Weighted Anderson clusters for the spin-1 Heisenberg chain of linked three-pointed stars

Each cell n ∈ ℤ has spins aₙ, bₙ, cₙ and dₙ of length 1 (ħ = 1), and

H = Σₙ [aₙ·bₙ + bₙ·cₙ + bₙ·dₙ + dₙ·aₙ₊₁].

Bound the ground-state energy per cell, e, by sharing each coupling among its copies in a finite cluster, equally and then optimally.

Gaps and percentage ranges come from the printed, rounded bounds, and the ranges are rounded outwards (lower ends down, upper ends up).

If the translates of K add up to H, then e is at least K's lowest level. All bounds are verified and rounded outwards. On the consecutive sites a₁, b₁, c₁, d₁, a₂ (written a₁…a₂), equal shares give

K = a₁·b₁ + b₁·c₁ + b₁·d₁ + d₁·a₂.

The lowest sectors of K begin at −4.646 for total spin 0 (6 multiplets), −5.602 for 1 (15), −4.890 for 2 (15) and −3.273 for 3 (10). So e ≥ −5.602.

On a₁…b₂, equal shares give

K = (1/2) (a₁·b₁ + a₂·b₂) + b₁·c₁ + b₁·d₁ + d₁·a₂.

The lowest sectors of K begin at −4.826 for total spin 0 (15 multiplets), −5.185 for 1 (36), −5.476 for 2 (40) and −4.290 for 3 (29). So e ≥ −5.476.

The lowest multiplet has ⟨a₁·b₁⟩ = −1.08 and ⟨a₂·b₂⟩ = −1.37. To first order, moving part of a positive coupling to a copy with a higher mean raises the level. Optimizing and rounding gives

K = 0.7 a₁·b₁ + 0.3 a₂·b₂ + b₁·c₁ + b₁·d₁ + d₁·a₂.

The lowest sectors of K begin at −5.010 for total spin 0, −5.227 for 1, −5.4523 for 2 and −4.462 for 3. So e ≥ −5.453. This cluster's −5.451 in the table below uses the shares before rounding.

Matrix-product states of bond dimension χ give e ≤ −5.124 (χ = 2), −5.274 (χ = 4), −5.313 (χ = 8), −5.326 (χ = 16) and −5.329 (χ = 32 to 48). For 8 of the 15 clusters tried, picked by their results, the table has the lower bound with equal shares, that level's total spin, and the bound with optimized shares. A gap is the distance to −5.329 as a fraction of |e| ≈ 5.329.

cluster | spins | states | equal shares | total spin | gap | optimized | gap | time
a₁…a₂ | 5 | 243 | −5.602 | 1 | 5.1% | −5.602 | 5.1% | 0.02 s
a₁…b₂ | 6 | 729 | −5.476 | 2 | 2.8% | −5.451 | 2.3% | 0.05 s
b₁…c₂ | 6 | 729 | −5.765 | 0 | 8.2% | −5.765 | 8.2% | 0.02 s
c₁…d₂ | 6 | 729 | −5.602 | degenerate | 5.1% | −5.602 | 5.1% | 0.02 s
d₁…a₃ | 6 | 729 | −5.534 | 0 | 3.8% | −5.534 | 3.8% | 0.02 s
d₁…b₃ | 7 | 2187 | −5.617 | 1 | 5.4% | −5.431 | 1.9% | 0.1 s
b₁…a₃ | 8 | 6561 | −5.654 | 0 | 6.1% | −5.431 | 1.9% | 0.3 s
a₁…a₃ | 9 | 19683 | −5.470 | 1 | 2.6% | −5.403 | 1.4% | 0.7 s

So −5.403 ≤ e ≤ −5.329. The lower bound comes from the row a₁…a₃, whose shares are listed below. Optimized, a₁…b₂ already beats the −5.470 of nine spins with equal shares. The cluster b₁…c₂, which cuts a₁·b₁ on the left and b₂·d₂ on the right, leaves an optimized gap of 0.436, which is 3.6 times the 0.122 of a₁…b₂, which cuts d₀·a₁ on the left and b₂·c₂, b₂·d₂ on the right. On d₁…b₃ optimizing gains 0.186. With the rest kept equal, reweighting aₙ·bₙ alone recovers 85% of the unrounded gain; dₙ·aₙ₊₁ alone, 77% (separate gains need not add up).

On a₁…a₃, the rounded shares below, listed from left to right, prove e ≥ −5.403. At the optimum, some state of the lowest level gives all copies of a term one mean. The means are uncertified.

term | copies' means at equal shares | new shares | common mean at the optimum | trial state
aₙ·bₙ | −1.38, −1.15 | 0.25, 0.75 | −1.197 | −1.148
bₙ·cₙ | −1.38, −1.53 | 0.38, 0.62 | −1.467 | −1.492
bₙ·dₙ | −1.12, −1.07 | 0.53, 0.47 | −1.169 | −1.148
dₙ·aₙ₊₁ | −1.54, −1.75 | 0.85, 0.15 | −1.570 | −1.543

The classical energy is −4, so fluctuations deepen it by 33.2 to 35.1%. Linear spin-wave theory gives −5.2357, above [−5.403, −5.329].

With coupling J on dₙ·aₙ₊₁, the cluster a₁…b₂ has these rounded best shares. The upper bounds use χ ≤ 16.

J | equal-share bound | shares of aₙ·bₙ | e ≥ | e ≤
0.25 | −4.511 | 0.9, 0.1 | −4.324 | −4.271
0.5 | −4.779 | 0.75, 0.25 | −4.687 | −4.594
1.5 | −6.267 | 0.55, 0.45 | −6.266 | −6.127
2 | −7.114 | 0.45, 0.55 | −7.111 | −6.971